Extended Bose–Hubbard model on the square–octagon lattice at fixed chemical potential: moment bootstrap

Each site of the infinite square–octagon lattice (the 4.8.8 tiling, whose squares are joined by link bonds) holds any number of bosons, n = b†b. A site has 2 square bonds and 1 link bond.
H = −Σ_square (b_i†b_j + h.c.) − ¼ Σ_link (b_i†b_j + h.c.) + 2 Σ_square n_i n_j + ½ Σ_link n_i n_j + 6 Σ n_i(n_i − 1) − 19 Σ n_i.
Bound e, the lowest energy per site over all particle numbers.

Bounds and proved ranges are rounded outwards (lower ends down, upper ends up). Gaps come from the rounded bounds.

For a first lower bound, dropping (b_i − b_j)†(b_i − b_j) ≥ 0 and n_i n_j ≥ 0 from every bond leaves 6n(n − 1) − (85/4)n on each site. For n = 0, 1, 2, … this convex function starts 0, −85/4, −61/2, −111/4, −13, so e ≥ −61/2.

Trial states give the upper bounds −19.049 from a mean-field product with ⟨n⟩ = 1.58 and |⟨b⟩| = 0.97; −19.529 from a product of clusters of 4 sites.

The bootstrap works with the moments of a large periodic lattice's ground state, which stays a ground state when averaged over the space group, complex conjugation and the global phase. Let 1 be a neighbour of site 0 across a square bond and 2 be a neighbour across a link bond, and average over the choices. Then
e = −19⟨n⟩ + 6⟨b†²b²⟩ − 2⟨b₀†b₁⟩ − ¼⟨b₀†b₂⟩ + 2⟨n₀n₁⟩ + ¼⟨n₀n₂⟩.
Minimizing this under constraints that the ground state obeys gives a lower bound. For any operators O, the matrix ⟨O†O′⟩ is positive (positivity), and ⟨[H, O]⟩ = 0 (stationarity). As no O can lower the energy, the matrix G(O, O′) = ½⟨O†[H, O′] + O′†[H, O]⟩ is positive too (stability). For example,
G(b, b) = 19⟨n⟩ − 12⟨b†²b²⟩ + 2⟨b₀†b₁⟩ + ¼⟨b₀†b₂⟩ − 4⟨n₀n₁⟩ − ½⟨n₀n₂⟩
G(b†, b†) = −19 + (19/2)⟨n⟩ + 12⟨b†²b²⟩ − 2⟨b₀†b₁⟩ − ¼⟨b₀†b₂⟩ + 4⟨n₀n₁⟩ + ½⟨n₀n₂⟩
G(n, n) = 2⟨b₀†b₁⟩ + ¼⟨b₀†b₂⟩
G(b², b²) = 26⟨b†²b²⟩ − 24⟨b†³b³⟩ + 4⟨b₀†²b₀b₁⟩ + ½⟨b₀†²b₀b₂⟩ − 8⟨b₀†²b₁†b₀²b₁⟩ − ⟨b₀†²b₂†b₀²b₂⟩
G(b†b², b†b²) = 7⟨b†²b²⟩ − 17⟨b†³b³⟩ − 12⟨b†⁴b⁴⟩ + 4⟨b₀†²b₀b₁⟩ + ½⟨b₀†²b₀b₂⟩ − 4⟨b₀†²b₁†b₀²b₁⟩ − ½⟨b₀†²b₂†b₀²b₂⟩ + 2⟨b₀†³b₀²b₁⟩ + ¼⟨b₀†³b₀²b₂⟩ − 4⟨b₀†³b₁†b₀³b₁⟩ − ½⟨b₀†³b₂†b₀³b₂⟩
G(b†², b†²) = −52 + 58⟨n⟩ + 118⟨b†²b²⟩ + 24⟨b†³b³⟩ − 8⟨b₀†b₁⟩ − ⟨b₀†b₂⟩ + 32⟨n₀n₁⟩ + 4⟨n₀n₂⟩ − 4⟨b₀†²b₀b₁⟩ − ½⟨b₀†²b₀b₂⟩ + 8⟨b₀†²b₁†b₀²b₁⟩ + ⟨b₀†²b₂†b₀²b₂⟩
G(b, b†b²) = 7⟨b†²b²⟩ − 12⟨b†³b³⟩ + 2⟨b₀†²b₀b₁⟩ + ¼⟨b₀†²b₀b₂⟩ − 4⟨b₀†²b₁†b₀²b₁⟩ − ½⟨b₀†²b₂†b₀²b₂⟩

The first rung is positivity for the operators 1, b₀², b₀³, and b, b† and n on site 0 and its 3 neighbours. Later rungs add stationarity and stability, which grow with the moments in use, and these groups of operators with their adjoints (not counting any that the first rung has):
hops (6 operators): b_i†b_j, n_j on bonds at site 0
far (48 operators): b within four steps
two-step (16 operators): b_i†b_k for two-step paths that contain site 0
cubics (32 operators): b_i, n_i b_i, n_i b_j, b_i†b_j² on the hops' bonds
pairs (13 operators): b_i², b_i b_j there
quartics (19 operators): b_i†²b_i², b_i†²b_i b_j, n_i n_j there
integers: ⟨O†(n₀ − m)(n₀ − m − 1)O′⟩ is positive, for m = 0…3 and O of degree 2 or less
Each dual certificate is checked in interval arithmetic. Its residual is controlled by a priori bounds ⟨b†ᵏbᵏ⟩ ≤ 2.8, 5.0, 6.5, 5.7, … for k = 1, 2, …, which follow from G(bᵏ, bᵏ) ≥ 0.

Each row keeps the earlier constraints. Where there was a choice, the first column shows the gap that each candidate would leave, and the best was taken. Gaps to −19.529 are relative to the size of the best trial state's hopping energy, which is 2.32.
gap if added | added | moments | largest matrix | e ≥ | gap | seconds (other candidates excluded)
– | first rung | 11 | 5 | −22.502 | 128% | 0.03
– | stationarity and stability | 30 | 5 | −22.502 | 128% | 0.04
hops 33%, far 128%, two-step 86%, cubics 55%, pairs 128%, quartics 97%, integers 95% | hops | 100 | 11 | −20.303 | 33% | 0.06
far 33%, two-step 27%, cubics 29%, pairs 30%, quartics 21%, integers 33% | quartics | 214 | 30 | −20.006 | 21% | 0.2
far 21%, two-step 16%, cubics 20%, pairs 21%, integers 18% | two-step | 275 | 46 | −19.904 | 16% | 0.2
far 16%, cubics 16%, pairs 16%, integers 13% | integers | 290 | 46 | −19.836 | 13% | 0.3
far 13%, cubics 12%, pairs 13% | cubics | 591 | 46 | −19.817 | 12% | 0.9
far 11%, pairs 12% | far | 1783 | 46 | −19.776 | 11% | 9
– | pairs | 1783 | 46 | −19.775 | 11% | 9
The last rung has 168 stationarity equations. Its gap is 26% without stability, 16% without hops, 16% without quartics, 14% without integers, 13% without cubics, 12% without far, 12% without two-step and still 11% without stationarity or without pairs.

Some optimal moments of the first and last rungs follow. They are uncertified, and quantities at an optimum use their unrounded values. Extremizing a moment on the last rung, with the energy held below the best trial state's, proves a range for it. A dash marks a first-rung moment that isn't in e, or a range that wasn't calculated.
moment | first rung | last rung | proved range
⟨n⟩ | 1.65 | 1.59 | 1.42 to 1.76
⟨b†²b²⟩ | 1.08 | 1.26 | 0.89 to 1.63
⟨b₀†b₁⟩ | 1.65 | 1.12 | 0.85 to 1.28
⟨b₀†b₂⟩ | 1.652 | 0.734 | –
⟨n₀n₁⟩ | 2.727 | 2.388 | –
⟨b†³b³⟩ | – | 0.178 | –
At the last optimum, G(b, b†b²)² ≤ G(b, b) G(b†b², b†b²) reads 1.84² ≤ 6.82 × 3.05. The density is strictly between 1 and 2, which excludes a Mott insulator of integer filling. In all, −19.775 ≤ e ≤ −19.529. Fitted to the last rung's moments, the operator A ≈ b₀ + 0.92n₀b₀ − 1.57 Σ_square b_j − 0.22 Σ_link b_j + 0.59n₀ Σ_square b_j + 0.017n₀ Σ_link b_j − 0.18 Σ_square n_j b_j − 0.0073 Σ_link n_j b_j has ⟨A†A⟩ = 0.14 before rounding, against 1.6 for its first term alone, so its square is a nearly tight constraint.

With stationarity, stability, hops, quartics and two-step added, at other chemical potentials:
coefficient of Σ n | e ≥ | trial state's e | ⟨n⟩
−13 | −11.51 | −11.26 | 0.99 to 1.36
−16 | −15.37 | −15.06 | 1.18 to 1.59
−22 | −25.04 | −24.59 | 1.56 to 1.97
−25 | −30.64 | −30.27 | 1.74 to 2.14